Testing six moments of three qubits

X, Y, Z are Pauli matrices. Does any state have these means?
  (a) ⟨X₃⟩ = 0.7, ⟨X₂X₃⟩ = 0.3, ⟨Z₁Z₃⟩ = −0.1, ⟨Z₂X₃⟩ = 1, ⟨Z₁Y₂Y₃⟩ = 0, ⟨Z₁Z₂Z₃⟩ = 0.1
  (b) ⟨X₃⟩ = 0.2, ⟨X₂X₃⟩ = −0.5, ⟨Z₁Z₃⟩ = −0.6, ⟨Z₂X₃⟩ = 0.3, ⟨Z₁Y₂Y₃⟩ = −0.9, ⟨Z₁Z₂Z₃⟩ = 0
  (c) ⟨X₃⟩ = 0.2, ⟨X₂X₃⟩ = −0.3, ⟨Z₁Z₃⟩ = −0.5, ⟨Z₂X₃⟩ = 0.6, ⟨Z₁Y₂Y₃⟩ = −0.3, ⟨Z₁Z₂Z₃⟩ = −0.9
  (d) ⟨X₃⟩ = 0.4, ⟨X₂X₃⟩ = 0.7, ⟨Z₁Z₃⟩ = −0.6, ⟨Z₂X₃⟩ = −0.1, ⟨Z₁Y₂Y₃⟩ = 0.7, ⟨Z₁Z₂Z₃⟩ = −0.9

(a) For A = x₁ + x₂·iY₂ + x₃·Z₂X₃ + x₄·Z₁Z₃ + x₅·iZ₁Y₃ with real x, every state has ⟨A†A⟩ = xᵀMx ≥ 0. Here Mᵢⱼ is the real part of ⟨Oᵢ†Oⱼ⟩, for the operators O in A:
  M₁₁ = 1; M₁₂ = 0; M₁₃ = ⟨Z₂X₃⟩; M₁₄ = ⟨Z₁Z₃⟩; M₁₅ = 0
  M₂₂ = 1; M₂₃ = ⟨X₂X₃⟩; M₂₄ = 0; M₂₅ = ⟨Z₁Y₂Y₃⟩
  M₃₃ = 1; M₃₄ = 0; M₃₅ = −⟨Z₁Z₂Z₃⟩
  M₄₄ = 1; M₄₅ = ⟨X₃⟩
  M₅₅ = 1
With the given numbers, M = [[1, 0, 1, −0.1, 0], [0, 1, 0.3, 0, 0], [1, 0.3, 1, 0, −0.1], [−0.1, 0, 0, 1, 0.7], [0, 0, −0.1, 0.7, 1]]. No principal 2 × 2 minor is negative. Completing squares,
  10xᵀMx = (1/10)(10x₂ + 3x₃)² + (1/10)(10x₁ + 10x₃ − x₄)² + (1/10)(−x₃ + 7x₄ + 10x₅)² + (1/500)(17x₃ + 50x₄)² − (789/500)x₃².

The squared forms are independent, so a negative coefficient makes xᵀMx negative for some x, and no state has these means. For example, A = 2 + iY₂ − 2Z₂X₃ + Z₁Z₃ − iZ₁Y₃ demands 11 − 8⟨Z₂X₃⟩ + 4⟨Z₁Z₃⟩ − 4⟨X₂X₃⟩ − 2⟨Z₁Y₂Y₃⟩ − 4⟨Z₁Z₂Z₃⟩ − 2⟨X₃⟩ ≥ 0, but 11 − 8 + 4·(−0.1) − 4·0.3 − 4·0.1 − 2·0.7 = −0.4.

(b) With the given numbers, M = [[1, 0, 0.3, −0.6, 0], [0, 1, −0.5, 0, −0.9], [0.3, −0.5, 1, 0, 0], [−0.6, 0, 0, 1, 0.2], [0, −0.9, 0, 0.2, 1]]. Completing squares,
  10xᵀMx = (2/5)(−3x₁ + 5x₄ + x₅)² + (1/10)(10x₂ − 5x₃ − 9x₅)² + (3/10)(2x₁ + 5x₃ − 3x₅)² + (1/130)(26x₁ + 15x₅)² − (381/130)x₅².

No state has these means: A = 1 − 2iY₂ − Z₂X₃ + Z₁Z₃ − 2iZ₁Y₃ demands 11 − 2⟨Z₂X₃⟩ + 2⟨Z₁Z₃⟩ + 4⟨X₂X₃⟩ + 8⟨Z₁Y₂Y₃⟩ − 4⟨Z₁Z₂Z₃⟩ − 4⟨X₃⟩ ≥ 0, but 11 − 2·0.3 + 2·(−0.6) + 4·(−0.5) + 8·(−0.9) − 4·0.2 = −0.8.

(c) With the given numbers, M = [[1, 0, 0.6, −0.5, 0], [0, 1, −0.3, 0, −0.3], [0.6, −0.3, 1, 0, 0.9], [−0.5, 0, 0, 1, 0.2], [0, −0.3, 0.9, 0.2, 1]]. Completing squares,
  10xᵀMx = (1/10)(10x₁ + 6x₃ − 5x₄)² + (1/10)(10x₂ − 3x₃ − 3x₅)² + (1/30)(6x₃ + 15x₄ + 4x₅)² + (1/430)(43x₃ + 73x₅)² − (2468/645)x₅².

No state has these means: A = 1 − 2Z₂X₃ + 2iZ₁Y₃ demands 9 − 4⟨Z₂X₃⟩ + 8⟨Z₁Z₂Z₃⟩ ≥ 0, but 9 − 4·0.6 + 8·(−0.9) = −0.6.

(d) With the given numbers, M = [[1, 0, −0.1, −0.6, 0], [0, 1, 0.7, 0, 0.7], [−0.1, 0.7, 1, 0, 0.9], [−0.6, 0, 0, 1, 0.4], [0, 0.7, 0.9, 0.4, 1]]. Completing squares,
  10xᵀMx = (2/5)(−3x₁ + 5x₄ + 2x₅)² + (1/10)(10x₂ + 7x₃ + 7x₅)² + (1/160)(32x₁ − 5x₃ + 12x₅)² + (1/4160)(179x₃ + 104x₅)² − (2295/832)x₃².

No state has these means: A = 1 + 2Z₂X₃ + Z₁Z₃ − 2iZ₁Y₃ demands 10 + 4⟨Z₂X₃⟩ + 2⟨Z₁Z₃⟩ + 8⟨Z₁Z₂Z₃⟩ − 4⟨X₃⟩ ≥ 0, but 10 + 4·(−0.1) + 2·(−0.6) + 8·(−0.9) − 4·0.4 = −0.4.